Bounding an observable with 2-RDM conditions: 7 electrons in 7 orbitals of NC···H···NH₂ with H1 1.46 Å from C and 1.13 Å from N4

The reacting complex NC···H···NH₂, with H1 1.46 Å from C and 1.13 Å from N4, in a straight line. Its heavy atoms lie in the xy plane. Bond lengths in Å: C–N3 1.14. We keep 7 electrons in 7 localized ROHF/cc-pVDZ orbitals of the doublet, and freeze the other 16. Filled in the mean field: 1 = σ(H1–C), 2 = π(C–N3), 3 = πz(C–N3). Half filled: 4 = p(N4). Empty: 5 = πz*(C–N3), 6 = π*(C–N3), 7 = σ*(C–H1–N4).

H = Σ h_pq E_pq + ½ Σ (pq|rs)(E_pq E_rs − δ_qr E_ps), where E_pq = a_p†a_q + b_p†b_q, and a and b annihilate up and down electrons. Our bounds are for this finite model, defined by these rounded integrals, with h_pq = h_qp, (pq|rs) = (qp|rs) = (rs|pq) and all others zero. Repulsion integrals under 8 were replaced by their mean field. All energies are in millihartree.
h11 = −2877, h22 = −2770, h33 = −2770, h44 = −1912, h55 = −2466, h66 = −2466, h77 = −1792, h12 = −3, h14 = −215, h17 = −222, h24 = −19, h26 = −99, h35 = −98, h47 = −231, h67 = −1
(11|11) = 590, (11|22) = 363, (11|33) = 363, (11|44) = 304, (11|55) = 418, (11|66) = 418, (11|77) = 512, (22|22) = 527, (22|33) = 483, (22|44) = 182, (22|55) = 486, (22|66) = 524, (22|77) = 279, (33|33) = 527, (33|44) = 182, (33|55) = 524, (33|66) = 486, (33|77) = 278, (44|44) = 633, (44|55) = 197, (44|66) = 198, (44|77) = 448, (55|55) = 557, (55|66) = 513, (55|77) = 317, (66|66) = 557, (66|77) = 317, (77|77) = 656
(12|12) = 21, (13|13) = 21, (14|14) = 46, (15|15) = 44, (16|16) = 44, (17|17) = 97, (23|23) = 22, (25|25) = 15, (26|26) = 148, (35|35) = 148, (36|36) = 15, (47|47) = 41, (56|56) = 22, (57|57) = 12, (67|67) = 12
(11|14) = 73, (11|17) = 39, (11|26) = 107, (11|35) = 107, (11|47) = 57, (22|14) = 57, (22|17) = 63, (22|24) = 11, (22|26) = −43, (22|35) = −38, (22|47) = 39, (33|14) = 57, (33|17) = 63, (33|24) = 10, (33|26) = −38, (33|35) = −43, (33|47) = 39, (44|14) = −86, (44|17) = −35, (44|24) = −11, (44|26) = 33, (44|35) = 33, (44|46) = 10, (44|47) = −67, (55|14) = 69, (55|17) = 77, (55|24) = 9, (55|26) = −20, (55|35) = −21, (55|47) = 47, (66|14) = 69, (66|17) = 77, (66|24) = 10, (66|26) = −20, (66|35) = −20, (66|47) = 47, (77|17) = −74, (77|26) = 75, (77|35) = 75, (77|47) = 18
(12|16) = 29, (12|27) = 9, (12|46) = 9, (12|67) = 14, (13|15) = 29, (13|37) = 9, (13|45) = 9, (13|57) = 14, (14|17) = 39, (14|26) = 21, (14|35) = 21, (14|47) = 28, (15|34) = 8, (15|37) = 13, (15|45) = 13, (15|57) = 21, (16|24) = 8, (16|27) = 13, (16|46) = 13, (16|67) = 21, (17|26) = 26, (17|35) = 26, (17|47) = 10, (23|56) = 19, (25|36) = 15, (26|35) = 119, (26|47) = 14, (27|67) = 8, (35|47) = 14, (37|57) = 8

We want two-sided bounds on A = n5 + n6 + n7, the number of electrons excited into πz*(C–N3), π*(C–N3) and σ*(C–H1–N4), in the lowest doublet. Which conditions matter for it? The variational 2-RDM (two-electron reduced density matrix) lower bound, or bootstrap, is a semidefinite program. Its unknowns are the one- and two-body moments (expectation values), and it minimizes ⟨H⟩ under conditions that the true state meets. The moments that it finds, the minimizer, need not be those of any state. They can be taken real, and averaged over spin rotations and the changes of orbitals' signs that leave H unchanged. For an open shell, averaging over rotations makes the program smaller but the bound weaker. We start with the sum rules ⟨N⟩ = 7, ⟨E_pq N⟩ = 7⟨E_pq⟩ and ⟨S²⟩ = ¾, and with ⟨O†O⟩ ≥ 0 for every O that removes two electrons (the P condition), adds two (Q) or moves one (G). To bound A, we minimize ⟨A⟩ or ⟨−A⟩ instead, with the ceiling ⟨H⟩ ≤ −11187.74, which is just above the energy of CISDT (up to three electrons moved from 2221000). We build several such CI states with the help of the exact eigenvector, and pick one with a small error. At each step we try further conditions, going on to larger ones, up to a limit, if none gains much. We shortlist them by their results, and from that list keep the cheapest that narrows the range at least nine tenths as much as the best. Tables also give the gain in the energy bound.

For orbital 1, say, α1 = a1†a1, β1 = b1†b1, α1′ = 1 − α1, n1 = E11, m1 = 2 − n1, q1 = n1 − 1, S1 is its spin, and s1 and d1 project on single and double occupation. A configuration lists the number of electrons in each orbital. We compare with a trial state, here the lowest doublet eigenvector, at −11191.417. Its main configurations, with their weights rounded down, are 2221000 93.0%, 2111110 2.1%, 2201200 1.5%, 2021020 1.5%, 0221002 0.26%, 1221001 0.21%. Numbers are computed in floating point unless they are called proved. Proved bounds are rounded outwards. Unproved energies and gains can be off by 1 in their last digit, as we round them so that they add up. Working uses the printed numbers, an expectation value given without working uses the unrounded moments, and a 0 may be a small number rounded.

The trial state has ⟨A⟩ = 0.1338. Adding λA to H, made Hermitian, would change its energy by λ⟨A⟩ − ½χλ² to second order, with χ = 0.443 per hartree. So actual states with a small extra energy g can shift ⟨A⟩ by about √(2χg). P, Q and G bound the energy by −11204.938, which is g = 17.198 below the ceiling, and that suggests a range of ±0.1234. Diagonalizing H + λA for all λ shows that actual doublet states within that g shift it by −0.0936 and +0.1564 at most.

Step 1. The range is 0.0536 to 0.3322, a width of 0.2786. We always look at the end that is further from the trial state's value. Here that is the upper end, the minimizer of ⟨−A⟩. We show a few of the moments, rounded, in units of 10⁻³. We mostly pick ones that differ a lot from the trial state's, or that A or a test below depends on.
moment | meaning | trial state | minimizer
d7 | σ*(C–H1–N4) doubly occupied | 3 | 15
m2 | holes in π(C–N3) | 60 | 149
n5 | electrons in πz*(C–N3) | 61 | 147
n6 | electrons in π*(C–N3) | 61 | 147
n7 | electrons in σ*(C–H1–N4) | 11 | 39
m3n5 | holes in πz(C–N3) times electrons in πz*(C–N3) | 94 | 248
E62E53 | electrons from π(C–N3) to π*(C–N3) and from πz(C–N3) to πz*(C–N3) | −279 | −406
Against the trial state, the minimizer changes the terms of H that move no electrons by +109.44. Among the others, it saves most on moving two electrons from π(C–N3) and πz(C–N3) to πz*(C–N3) and π*(C–N3) (−31.01), then a pair from π(C–N3) to π*(C–N3) (−22.07), then a pair from πz(C–N3) to πz*(C–N3) (−21.74).

To find the numbered tests, we scan thousands of simple inequalities at the minimizer, and pick a few that it breaks, favouring short ones with a large estimated gain. For contrast, we sometimes add one that it meets.

(1) An odd number of electrons in p(N4) leaves a net spin. With Y = q4 and T = S4 + 2 S7, Y + 2Tz is odd, so its square is at least 1, and averaging over rotations gives 3Y² + 4T² ≥ 3.
⟨Y²⟩ = ⟨1 − s4⟩ = 1000 − 962 = 38
⟨T²⟩ = ⟨¾ s4 + 3 s7 + 4 S4·S7⟩ = ¾(962) + 3(9) + 4(−14) = 692.5
⟨3Y² + 4T² − 3⟩ = 3(38) + 4(692.5) − 3000 = −116, which is impossible. The trial state gives 38.

(2) While σ*(C–H1–N4) holds one electron, the other orbitals have spin 0 or 1, to make ½ in all. Then S7·S = ½(S² + S7² − (S − S7)²) is ¾ or −¼. So S7·S ≥ −¼ s7.
⟨S7·S⟩ = ⟨¾ s7 + S1·S7 + S2·S7 + S3·S7 + S4·S7 + S5·S7 + S6·S7⟩ = ¾(9) + (−1) + (−2) + (−2) + (−14) + 1 + (−2) = −13.25
⟨¼ s7 + S7·S⟩ = ¼(9) + (−13.25) = −11, which is impossible. The trial state gives 2.5.

Erdahl's T2 condition is ⟨O†O + OO†⟩ ≥ 0 for any sum O of products of a creator followed by two annihilators. The three-body terms cancel.
(3) This tests the spins and occupations of πz(C–N3), πz*(C–N3) and π*(C–N3) with the T2 operators u = a6†a3a5 and v = b6†b3a5, writing (u,v) for ⟨u†v + vu†⟩.
(u,u) = ⟨α3α5α6′ + α3′α5′α6⟩ = ⟨½ n5 − ¼ m3n5 + ¼ m3n6 − ¼ n5n6 + ⅓ S3·S5 − ⅓ S3·S6 − ⅓ S5·S6⟩ = ½(147) − ¼(248) + ¼(69) − ¼(88) + ⅓(−21) − ⅓(16) − ⅓(−22) = 1.75
(v,v) = ⟨β3α5β6′ + β3′α5′β6⟩ = ⟨½ n5 − ¼ m3n5 + ¼ m3n6 − ¼ n5n6 − ⅓ S3·S5 − ⅓ S3·S6 + ⅓ S5·S6⟩ = ½(147) − ¼(248) + ¼(69) − ¼(88) − ⅓(−21) − ⅓(16) + ⅓(−22) ≈ 1.1
(u,v) = ⟨a3†b6†b3a6⟩ = ⟨−⅔ S3·S6⟩ = −⅔(16) ≈ −10.7
For O = u + v, (O,O) = 1.75 + 1.1 + 2(−10.7) = −18.55, which is impossible. The trial state gives 5.3.

T1 is like T2, but for products of three annihilators. Braces limit O to some orbitals. Three sets in braces give the orbitals for each of O's three factors. Doublet or quartet limits O to that spin. We can ask that a few orbitals have a positive reduced density matrix, with only the electron numbers and spins that the other orbitals can complete. Its higher moments are new unknowns, shared with any other condition on those orbitals. A triangle inequality says that the probabilities of an occupation pattern on three spin orbitals and of its opposite have a nonnegative sum. The Brillouin conditions are ⟨[H, E_pq]⟩ = 0, which holds in any eigenstate.
A condition's cost is its number of Lagrange multipliers: one for an equation or inequality, and r(r + 1)/2 for each spin block with r rows, which makes 3724 for P, Q and G.
To search for good orbitals for a type of condition, we estimate the gains of many choices for the end that we look at, solve with up to three of the most promising, and list the best for that end. Other candidates may just take the orbitals of a numbered test. In all we solve with 18 conditions, and list 10. From a long list like this one we also drop some at random, but never the best of all for that end.
condition | cost | energy gain | least ⟨A⟩ | greatest ⟨A⟩ | width
(2) alone | 1 | 0.251 | 0.0540 | 0.3305 | 0.2765
(2) for every choice of orbitals | 7 | 0.251 | 0.0540 | 0.3304 | 0.2764
density matrix of {4,7} | 15 | 0.959 | 0.0552 | 0.3272 | 0.2720
Brillouin conditions | 21 | 0.000 | 0.0537 | 0.3319 | 0.2782
(1) for every choice of orbitals | 42 | 0.412 | 0.0543 | 0.3296 | 0.2753
density matrix of {3,5,6} | 105 | 0.606 | 0.0543 | 0.3263 | 0.2720
T1 on {1,2,4,7} | 220 | 3.553 | 0.0587 | 0.3020 | 0.2433
doublet T1 on {1,7}{1,4,5,6}{4,5,6,7} | 528 | 3.191 | 0.0581 | 0.3047 | 0.2466
all triangle inequalities | 728 | 2.076 | 0.0574 | 0.3192 | 0.2618
quartet T2 on {1,5,6,7}†{1,3,5,6}{2,3,5,6} | 820 | 2.039 | 0.0579 | 0.3231 | 0.2652
The Brillouin conditions close 0% of the energy gap, and under 1% of the range. We keep T1 on {1,2,4,7}.

Step 2. We look at the upper end, the minimizer of ⟨−A⟩.
moment | meaning | trial state | minimizer
d6 | π*(C–N3) doubly occupied | 19 | 50
n5 | electrons in πz*(C–N3) | 61 | 137
n6 | electrons in π*(C–N3) | 61 | 137
n7 | electrons in σ*(C–H1–N4) | 11 | 28
E62E53 | electrons from π(C–N3) to π*(C–N3) and from πz(C–N3) to πz*(C–N3) | −279 | −391

(4) The spin of π*(C–N3) can't pair fully with π(C–N3) and πz*(C–N3) at once. They have spin j ≤ 1, and its product with a spin ½ is at least −(j + 1)/2. So S6·(S2 + S5) ≥ −s6.
⟨s6 + S2·S6 + S5·S6⟩ = 36 + (−21) + (−21) = −6, which is impossible. The trial state gives 2.8.

(5) The spin of πz(C–N3) can couple to π*(C–N3) only while that holds one electron, and S3·S6 is −¾ in a singlet and ¼ in a triplet. So S3·S6 ≤ ¼ s6.
⟨¼ s6 − S3·S6⟩ = ¼(36) − 14 = −5, which is impossible. The trial state gives 1.3.

T2′ extends T2 by letting each of its two squares add its own single annihilators, on any of the same orbitals, to O. The stability condition is ⟨[O†, [H, O]]⟩ ≥ 0 for every combination O of the E_pq, which keeps N and S and so can't lower the energy.
We solve with 12 conditions, and list 9.
condition | cost | energy gain | least ⟨A⟩ | greatest ⟨A⟩ | width
Brillouin conditions | 21 | 0.001 | 0.0588 | 0.3019 | 0.2431
(5) for every choice of orbitals | 42 | 0.071 | 0.0587 | 0.2995 | 0.2408
density matrix of {2,5,6} | 105 | 0.458 | 0.0594 | 0.2987 | 0.2393
quartet T1 on {1,2,3,4,6,7} | 210 | 0.076 | 0.0589 | 0.3012 | 0.2423
all triangle inequalities | 728 | 0.113 | 0.0591 | 0.3017 | 0.2426
density matrix of {2,3,5,6} | 943 | 2.466 | 0.0626 | 0.2754 | 0.2128
T2′ on {3,5,6}†{2,3}{2,5,6} | 981 | 0.993 | 0.0608 | 0.2930 | 0.2322
doublet T2 on {2,3,5,6}†{5,6}{2,3,5,6} | 1176 | 1.163 | 0.0609 | 0.2908 | 0.2299
stability condition | 1225 | 0.000 | 0.0587 | 0.3020 | 0.2433
We keep the density matrix of {2,3,5,6}.

Step 3. We look at the upper end, the minimizer of ⟨−A⟩. The unit is now 10⁻⁴.
moment | meaning | trial state | minimizer
n5 | electrons in πz*(C–N3) | 612 | 1257
n6 | electrons in π*(C–N3) | 612 | 1250
n7 | electrons in σ*(C–H1–N4) | 114 | 246
m3n5 | holes in πz(C–N3) times electrons in πz*(C–N3) | 941 | 1987
E62E53 | electrons from π(C–N3) to π*(C–N3) and from πz(C–N3) to πz*(C–N3) | −2785 | −3522

(6) This tests the spins and occupations of πz(C–N3), p(N4) and πz*(C–N3) with the T1 operators u = a3b4a5, v = b3a4a5 and w = a3a4b5.
(u,u) = ⟨α3β4α5 + α3′β4′α5′⟩ = ⟨¼ m3 + ¼ n5 − ¼ m3q4 − ¼ m3n5 + ¼ q4n5 − ⅓ S3·S4 + ⅓ S3·S5 − ⅓ S4·S5⟩ = −5, which is already impossible
(v,v) = ⟨β3α4α5 + β3′α4′α5′⟩ = ⟨¼ m3 + ¼ n5 − ¼ m3q4 − ¼ m3n5 + ¼ q4n5 − ⅓ S3·S4 − ⅓ S3·S5 + ⅓ S4·S5⟩ = 145
(w,w) = ⟨α3α4β5 + α3′α4′β5′⟩ = ⟨¼ m3 + ¼ n5 − ¼ m3q4 − ¼ m3n5 + ¼ q4n5 + ⅓ S3·S4 − ⅓ S3·S5 − ⅓ S4·S5⟩ = 233
(u,v) = ⟨−a3†b4†b3a4⟩ = ⟨⅔ S3·S4⟩ = 102
(u,w) = ⟨−a4†b5†b4a5⟩ = ⟨⅔ S4·S5⟩ = 14
(v,w) = ⟨−a3†b5†b3a5⟩ = ⟨⅔ S3·S5⟩ = −136
For O = 3u − 2v − w, (O,O) = 9(−5) + 4(145) + 233 − 12(102) − 6(14) + 4(−136) = −1084, which is impossible. The trial state gives 357.

We solve with 23 conditions, and list 10.
condition | cost | energy gain | least ⟨A⟩ | greatest ⟨A⟩ | width
(6) with any coefficients | 6 | 0.006 | 0.0626 | 0.2753 | 0.2127
Brillouin conditions | 21 | 0.002 | 0.0627 | 0.2752 | 0.2125
density matrix of {3,4,5} | 105 | 0.024 | 0.0626 | 0.2752 | 0.2126
all triangle inequalities | 728 | 0.002 | 0.0626 | 0.2754 | 0.2128
density matrices of {1,2,3,5} and {1,4,5,7} | 1886 | 1.436 | 0.0658 | 0.2618 | 0.1960
quartet T2 on {1,3,4,5,6,7}†{1,4,5,6,7}{2,4,5,6,7} | 4095 | 1.021 | 0.0651 | 0.2677 | 0.2026
T1 on {1,2,3}{1,2,3,4,6,7}{2,3,4,5,6,7} | 4501 | 2.113 | 0.0673 | 0.2561 | 0.1888
all of T1 | 6958 | 3.347 | 0.0706 | 0.2442 | 0.1736
quartet T2 on {1,2,3,5,6,7}†{1,3,4,5,6,7}{2,3,4,5,6,7} | 8001 | 1.884 | 0.0674 | 0.2599 | 0.1925
T2′ on {1,4,5,6,7} | 10455 | 1.843 | 0.0661 | 0.2589 | 0.1928
We keep all of T1.

Step 4. We look at the upper end, the minimizer of ⟨−A⟩.
moment | meaning | trial state | minimizer
n5 | electrons in πz*(C–N3) | 612 | 1131
n6 | electrons in π*(C–N3) | 612 | 1131
n7 | electrons in σ*(C–H1–N4) | 114 | 180
E62² | a pair from π(C–N3) to π*(C–N3) | −2559 | −3497
E62E53 | electrons from π(C–N3) to π*(C–N3) and from πz(C–N3) to πz*(C–N3) | −2785 | −3314

(7) W = 8 S4·S7 + 5 S5·S7 vanishes unless σ*(C–H1–N4) has an unpaired electron. If only orbital 4 has one too, W ≥ −6, and if only 5 has, W ≥ −15/4. If both have, W is 13/4 in the quartet and −27/4 or ¼ in the doublets. So W ≥ −(27/4) s7.
⟨(27/4) s7 + 8 S4·S7 + 5 S5·S7⟩ = (27/4)(85) + 8(−50) + 5(−14) ≈ 104, so it holds. The trial state gives 193.

We solve with 14 conditions, and list 8.
condition | cost | energy gain | least ⟨A⟩ | greatest ⟨A⟩ | width
Brillouin conditions | 21 | 0.000 | 0.0706 | 0.2441 | 0.1735
all triangle inequalities | 728 | 0.000 | 0.0706 | 0.2442 | 0.1736
T1 on {1,2,3,4,5} | 875 | 0.000 | 0.0706 | 0.2442 | 0.1736
density matrix of {1,2,3,6} | 943 | 0.308 | 0.0711 | 0.2402 | 0.1691
stability condition | 1225 | 0.000 | 0.0706 | 0.2442 | 0.1736
quartet T2 on {1,2,3,4,6} | 1275 | 0.166 | 0.0708 | 0.2419 | 0.1711
T2′ on {1,3,4,6,7}†{1,4,5}{1,3,4,6} | 7363 | 0.192 | 0.0710 | 0.2422 | 0.1712
T2′ on {1,2,3,5,6}†{1,2,3,5,6}{1,2,4,5,6} | 19503 | 0.891 | 0.0724 | 0.2350 | 0.1626
We keep T2′ on {1,2,3,5,6}†{1,2,3,5,6}{1,2,4,5,6}.

In one more step we solve with 15 conditions, but the one that we would keep narrows the range by only 3%. We stop without it.

For comparison, we add whole conditions to P, Q and G in place of ours.
condition | cost | energy gap | width | width with the Brillouin conditions too
all of T1 | 6958 | 4.793 | 0.1836 | 0.1835
all of T2′ | 74781 | 0.946 | 0.1324 | 0.1323

For the member of the multiplet with Sz = S, which S₊ annihilates, instead of the average over rotations, P, Q and G alone would cost 10675 and leave an energy gap of 8.509.

For the conditions that we kept, the Lagrange multipliers write A and −A as constants plus terms with nonnegative expectation values (sum-of-squares certificates, too long to print). Rounding them and the trial state, checking in exact arithmetic and rounding the result outwards proves 0.0723 ≤ ⟨A⟩ ≤ 0.2351.